Slowest relaxation of a stirred mixture of 3 species

N particles react by
2A ⇌ B + C, k = 3 forward, 4 back
A + C ⇌ 2C, k = 1 forward, 2 back
2B ⇌ B + C, k = 1 forward, 3 back
B + C ⇌ 2C, k = 1 forward, 3 back
at rates k·nn′/N, or k·n(n − 1)/N for like reactants. Bound the master equation's least nonzero decay rate Δ, over all compositions, as N → ∞.

All bounds are rounded outwards (lower ones down, upper ones up). The percentage width comes from the printed bounds.

Write dp/dt = −Hp/N. Detailed balance holds at A:B:C = 2:3:1, so H is similar to a sum of positive terms hᵢⱼ, one for each pair of particles. Two particles: H = [[6,0,0,−4,0], [0,1,0,0,−4], [0,0,2,−3,0], [−6,0,−2,8,−6], [0,−1,0,−1,10]] on AA,AC,BB,BC,CC; and H = 0 on any other pair. So a pair term has norm at most 13.553.

Upper bounds. The fractions obey a′ = −6a² − ac + 8bc + 2c², b′ = 3a² − b² − 2bc + 3c², c′ = 3a² + ac + b² − 6bc − 5c². Near an equilibrium, linear observables are eigenfunctions up to an error of order 1/√N, so each nonzero eigenvalue x of the linearized dynamics is at least Δ. Its matrix is minus the Jacobian. For example, by composition A:B:C,
2:3:1 has [[25,−8,−26], [−12,8,0], [−13,0,26]]/6, x(6x² − 59x + 104) = 0, so Δ ≤ (59 − √985)/12 ≤ 2.3013.

Lower bounds. H² sums products of pair terms that coincide (≥ 0), share one particle (T) or are disjoint (R ≥ 0). If T + tR ≥ κH for n particles and some fixed t, averaging over the n-subsets of N particles gives T + tR(n − 3)/(N − 3) ≥ κH(N − 2)/(n − 2). For large N the left side is at most H², so Δ ≥ κ/(n − 2). For n = 3, κ is the least generalized eigenvalue away from the zero mode. On the class of connected states on which H acts:
AAA,AAB,AAC,ABB,ABC,ACC,BBB,BBC,BCC,CCC: H = [[18,0,0,0,−4,0,0,0,0,0], [0,6,0,0,0,0,0,−8,0,0], [0,0,8,0,0,−4,0,0,−8,0], [0,0,0,2,−3,0,0,0,0,0], [−18,0,0,−2,9,−6,0,0,−4,0], [0,0,−2,0,−1,12,0,0,0,−12], [0,0,0,0,0,0,6,−6,0,0], [0,−6,0,0,0,0,−6,18,−12,0], [0,0,−6,0,−1,0,0,−4,26,−18], [0,0,0,0,0,−2,0,0,−2,30]], T = [[216,0,0,0,−52,0,0,0,16,0], [0,24,0,0,0,0,24,−80,72,0], [0,0,50,0,8,−36,0,24,−160,120], [0,0,0,0,−3,0,0,0,12,0], [−234,0,24,−2,64,−18,0,8,−96,144], [0,0,−18,0,−3,62,0,0,36,−372], [0,18,0,0,0,0,42,−84,54,0], [0,−60,54,0,6,0,−84,246,−360,162], [18,18,−120,2,−24,54,18,−120,502,−684], [0,0,10,0,4,−62,0,6,−76,630]], κ = −1.756
That proves nothing.

Lower bounds on Δ as n grows. Knabe's version uses only the n-particle gap ε and the pair term's norm, and the other columns are κ/(n − 2):
n | largest matrix | gap ε of H ≥ | Knabe (ε − 13.553)/(n − 2) | t = 0 | t = 1 | t = 100 | seconds
3 | 10 | 0.6256 | none | fails (≈ −1.8) | fails (≈ −1.8) | fails (≈ −1.8) | 0.01
4 | 15 | 1.384 | none | fails (≈ −0.85) | fails (≈ −0.49) | 1.90 | 0.02
5 | 21 | 2.41 | none | fails (≈ −0.53) | fails (≈ −0.058) | 2.277 | 0.02
7 | 36 | 5.27 | none | fails (≈ −0.22) | 0.490 | 2.2914 | 0.02
10 | 66 | 11.58 | none | fails (≈ −0.0011) | 1.07 | 2.2958 | 0.03
15 | 136 | 27.5 | 1.07 | 0.175 | 1.87 | 2.2981 | 0.09
25 | 351 | 54.84 | 1.79 | 0.318 | 2.210 | 2.2995 | 0.7

So 2.2995 ≤ Δ ≤ 2.3013, a width of 0.078% of the upper bound. A worst state (uncertified) at n = 25, t = 100 has mean composition 33:50:17%, against 33:50:17% for the best equilibrium above.